The transverse-field Ising model on a polyhedron of 14 triangles and 2 quadrilaterals, at Γ = 1

With Pauli matrices on 11 sites, H = C − Γ Σ Xᵢ and C = Σ J ZᵢZⱼ over 25 bonds:
J = 1 on the path 1–2–…–11, 1–4, 1–9, 2–6, 2–8, 2–9, 3–5, 3–6, 4–9, 4–11, 5–7, 5–11, 6–8, 7–11, 8–10, 9–11
Bound the lowest energy E₀.

Bounds are rounded outwards (lower ones down, upper ones up), and the values g(b) are rounded down before they are summed. Errors come from the printed bounds.

C is least, −11, in 8 configurations, such as {2,4,5,7,10} down, which frustrates 1–9, 3–6, 4–5, 5–7, 6–8, 8–9, 9–11. So −11 − 11×1 = −22 ≤ E₀ ≤ −11. Give each site half of its bonds' energy, of size at most ½Σ|J|. Xᵢ anticommutes with that, so E₀ ≥ −2×√(1² + 1.5²) − 2×√(1² + 2²) − 6×√(1² + 2.5²) − √(1² + 3²) ≥ −27.396. That ignores frustration. Sharing out only 0.2C, and bounding the rest by C's minimum, E₀ ≥ −0.8×11 − 2×√(1² + 0.3²) − 2×√(1² + 0.4²) − 6×√(1² + 0.5²) − √(1² + 0.6²) ≥ −20.917.

No off-diagonal element is positive, so E₀ ≥ min Hψ/ψ over configurations, for any ψ > 0 (Barta). Take ψ = r^(C/2) with r = 0.748. If flipping site i raises C by 2bᵢ, then Hψ/ψ = Σ g(bᵢ) with g(b) = −b/2 − 0.748ᵇ, which is at least −3.176 at b = 6, −2.735 at 5, −2.314 at 4, −1.919 at 3, −1.56 at 2, −1.248 at 1, −1 at 0, −0.837 at −1, −0.788 at −2, −0.89 at −3, −1.195 at −4, −1.771 at −5, −2.71 at −6. The worst configuration at each value of C:
C | configurations | down spins of the worst | Hψ/ψ
−11 | 8 | {2,4,5,7,10} | g(5) + 3g(3) + 2g(2) + 4g(1) + g(0) ≥ −17.604
−9 | 44 | {2,4,7,10} | 2g(5) + g(4) + g(3) + 3g(1) + 2g(0) + 2g(−1) ≥ −17.121
−7 | 130 | {2,4,5,10} | g(5) + 3g(3) + g(2) + 2g(1) + g(0) + 2g(−1) + g(−2) ≥ −16.01
−5 | 260 | {1,3,5,8} | g(5) + 2g(3) + g(2) + 3g(1) + g(0) + g(−1) + g(−2) + g(−3) ≥ −15.392
−3 | 364 | {2,4,7} | 2g(5) + g(4) + g(1) + g(0) + 4g(−1) + g(−2) + g(−3) ≥ −15.058
−1 | 340 | {2,4,10} | 2g(5) + g(3) + g(1) + 2g(0) + 2g(−1) + 2g(−3) + g(−4) ≥ −15.286
1 | 244 | {1,3,8} | g(5) + g(4) + g(3) + g(1) + 3g(−1) + 2g(−2) + g(−3) + g(−5) ≥ −14.964
3 | 220 | {1,6,8} | 3g(3) + g(1) + g(0) + g(−1) + 2g(−2) + 2g(−3) + g(−5) ≥ −13.969
5 | 192 | {2,4} | 2g(5) + g(1) + g(0) + g(−2) + 5g(−3) + g(−4) ≥ −14.151
7 | 116 | {2,7} | g(5) + g(4) + 3g(−1) + g(−2) + 3g(−3) + g(−4) + g(−5) ≥ −13.984
9 | 68 | {1,8} | g(5) + g(3) + 2g(−1) + 2g(−2) + 2g(−3) + g(−4) + 2g(−5) ≥ −14.421
11 | 28 | {1,3} | g(4) + g(3) + 2g(−1) + 3g(−3) + 2g(−4) + 2g(−5) ≥ −14.509
13 | 12 | {9} | g(6) + 2g(−1) + 4g(−3) + 2g(−4) + 2g(−5) ≥ −14.342
15 | 12 | {5} | g(5) + 2g(−2) + 5g(−3) + 2g(−5) + g(−6) ≥ −15.013
17 | 4 | {3} | g(4) + 6g(−3) + g(−4) + 2g(−5) + g(−6) ≥ −15.101
19 | 4 | {1} | g(3) + 3g(−3) + 3g(−4) + 4g(−5) ≥ −15.258
25 | 2 | {} | 2g(−3) + 2g(−4) + 6g(−5) + g(−6) ≥ −17.506
So Barta's bound is E₀ ≥ −17.604.

The eigenvector certifies −15.37073 ≤ E₀ ≤ −15.37072. It has mean X ≈ 0.66, and weight ≈ 0.33 on the 8 minima of C. Optimized Barta and Rayleigh bounds, with sizes counted after symmetry, and errors from that upper end relative to the 4.37072 that it gains below −11:
  log ψ ∝ C (1 parameter): −17.596 (51%) and −14.905 (11%)
  a weight per bond (8 parameters): −16.798 (33%) and −15.114 (5.9%)
  + ZᵢZⱼ at distance 2 (19 parameters): −15.828 (10%) and −15.332 (0.89%)
  + all ZᵢZⱼ (20 parameters): −15.797 (9.8%) and −15.338 (0.75%)
  + any function of each bᵢ (33 parameters, 0.1 s): −15.535 (3.8%) and −15.353 (0.41%)
Minimizing ⟨H⟩ subject only to ⟨O†O⟩ ≥ 0 needs no enumeration. It gives −16.078 (16%; 65 moments) with O spanned by 1 and single Paulis, −16.077 (16%; 180 moments) with bond ZZ too and −15.449 (1.8%; 1393 moments, 2 s) with all bond strings.

The two simple lower bounds at other fields, each retuned, with wC shared out among the sites and the rest bounded by C's minimum:
Γ | w | anticommutation ≥ | r | Barta ≥ | E₀ ≤
0.25 | 0.05 | −13.48 | 0.58 | −12.17 | −11.49
3 | 0.65 | −40.75 | 0.8732 | −36.57 | −34.69
10 | 1 | −112.91 | 0.954 | −111.38 | −110.57